One electron on the bare nuclei of C₂H₇PS (SMILES CC(P)S)

The 11 nuclei of C₂H₇PS are fixed by this idealized Z-matrix, in bohr and degrees:
C1
C2 C1 2.85
P3 C2 3.45 C1 113
S4 C2 3.4 C1 111 P3 115
H5 C1 2.05 C2 111 P3 −175
H6 C1 2.05 C2 113 P3 −55
H7 C1 2.05 C2 111 P3 65
H8 C2 2.05 C1 110 H5 60
H9 P3 2.65 C2 97 C1 165
H10 P3 2.65 C2 98 C1 70
H11 S4 2.55 C2 97 C1 −55
One nonrelativistic electron in ℝ³ has H = −½Δ − Σ Zᵢ/rᵢ in atomic units. We enclose the deepest levels of this ion, C₂H₇PS⁴⁹⁺.

Bounds are rounded outwards (lower ones down, upper ones up). Percentages come from the printed numbers.

Near a nucleus Z, the other 10 attract by Φ + U₁ + U₂ + …, where the multipole Uₗ has the angular mean square (Mₗrˡ)²/(2l+1), so M₁ is the field. Its 1s level should be near e = −Z²/2 − Φ. Distances are shown rounded, but all sums use them unrounded.
P3: Φ = 6/5.26 + 6/3.45 + 16/5.36 + 1/7.08 + 1/5.64 + 1/5.74 + 1/4.61 + 2×1/2.65 + 1/5.56 ≈ 7.510, so e ≈ −120.010. The fields, 0.56 from S4, 0.50 from C2, 0.22 from C1, 0.14 from H9 and 6 more, combine to M₁ = 1.31; M₂ = 0.189 and M₃ = 0.059.
S4: Φ = 6/5.16 + 6/3.4 + 15/5.36 + 1/5.54 + 1/5.60 + 1/6.997 + 1/4.49 + 1/5.11 + 1/5.25 + 1/2.55 ≈ 7.230, so e ≈ −135.230. The fields, 0.52 from P3, 0.52 from C2, 0.23 from C1, 0.15 from H11 and 6 more, combine to M₁ = 1.32; M₂ = 0.212 and M₃ = 0.056.

Cutting space into disjoint balls and their exterior, with Neumann conditions, lowers every level. For a nucleus alone in a ball of radius d, the slopes of hydrogen's regular s and p solutions at Zd give floors, in units of Z²: S (d = 0.9) has its first two levels above −0.501×256 and −0.127×256; P (d = 1) has its first two levels above −0.501×225 and −0.126×225; C (d = 0.7) has no level under −0.522×36; H (d = 0.6) has no level under −2.557. In S4's ball the others attract by at most Σ Z/(distance − 0.9) ≈ 6/4.26 + 6/2.5 + 15/4.46 + 1/4.64 + 1/4.70 + 1/6.10 + 1/3.59 + 1/4.21 + 1/4.35 + 1/1.65, which rounds up to 9.2. The exterior's potential is harmonic, so it is lowest on some ball's surface. For each ball, here are that attraction, the floors under its first two levels, and the floor under the potential on its surface.
ball | others | first | second | surface
C1 | 12.8 | −31.6 | – | −21.4
C2 | 16.6 | −35.4 | – | −25.2
P3 | 9.9 | −122.7 | −38.3 | −24.9
S4 | 9.2 | −137.5 | −41.8 | −27.0
H11 (the worst H) | 15.3 | −17.9 | – | −17.0
So at most 2 levels lie under ρ = −41.8, set by S4's second level, and the ground energy is at least −137.5, against −1250 for the united atom. The balls tried give no ρ a full hartree above the 1s levels of C, so those aren't enclosed.

With that count, Temple's lower bound lies about σ²/(−41.8 − e) under the energy of a trial function with variance σ². A plain 1s has σ² ≈ M₁²/Z² + 9M₂²/2Z⁴ + 45M₃²/Z⁶. The factor 1 + Σ Uₗ(1/(lZ²) + r/((l+1)Z)), over l ≤ L, cancels those multipoles and gains about 9M₁²/4Z⁴ + 15M₂²/2Z⁶ + 525M₃²/8Z⁸.
P3: σ² ≈ 1.31²/225 + 0.189²/11250 + 0.059²/253125 ≈ 0.0076, and with every remainder bounded it is at most 0.0077, costing 0.0077/78.2 = 9.8×10⁻⁵. Polarizing gains 7.6×10⁻⁵ + 2.4×10⁻⁸ + 8.9×10⁻¹¹, and leaves σ² ≤ 3.7×10⁻⁶, 5.7×10⁻⁸, 4.3×10⁻⁸ for L = 1, 2, 3.
S4: σ² ≈ 1.32²/256 + 0.212²/14564 + 0.056²/372827 ≈ 0.0068, and with every remainder bounded it is at most 0.0069, costing 0.0069/93.4 = 7.4×10⁻⁵. Polarizing gains 6.0×10⁻⁵ + 2.0×10⁻⁸ + 4.8×10⁻¹¹, and leaves σ² ≤ 3.5×10⁻⁶, 3.5×10⁻⁸, 2.6×10⁻⁸ for L = 1, 2, 3.

Lehmann's method treats the 2 functions together: if (H−λ)(H−ρ) is negative on the span of m of them, m levels lie between λ and ρ. Terms between sites are bounded by Cauchy–Schwarz. This and Ritz's upper bounds take 0.2 s of interval arithmetic. The table has each level's enclosure without polarization, its widths before rounding as L grows, and the best enclosure.
level | near | L=0 | widths at L=1, 2, 3 | best | width/Φ
1 | S4 | [−135.230185, −135.230111] | 4×10⁻⁸, 3×10⁻¹⁰, 2×10⁻¹⁰ | [−135.230171347, −135.230171346] | 1×10⁻⁸%
2 | P3 | [−120.010228, −120.010129] | 5×10⁻⁸, 7×10⁻¹⁰, 5×10⁻¹⁰ | [−120.010206017, −120.010206016] | 1×10⁻⁸%

To more digits P3's e is in [−120.0101295, −120.0101294], so level 2 lies between 7.65×10⁻⁵ and 7.67×10⁻⁵ below it. The balls' −137.5 was 1.7% too low.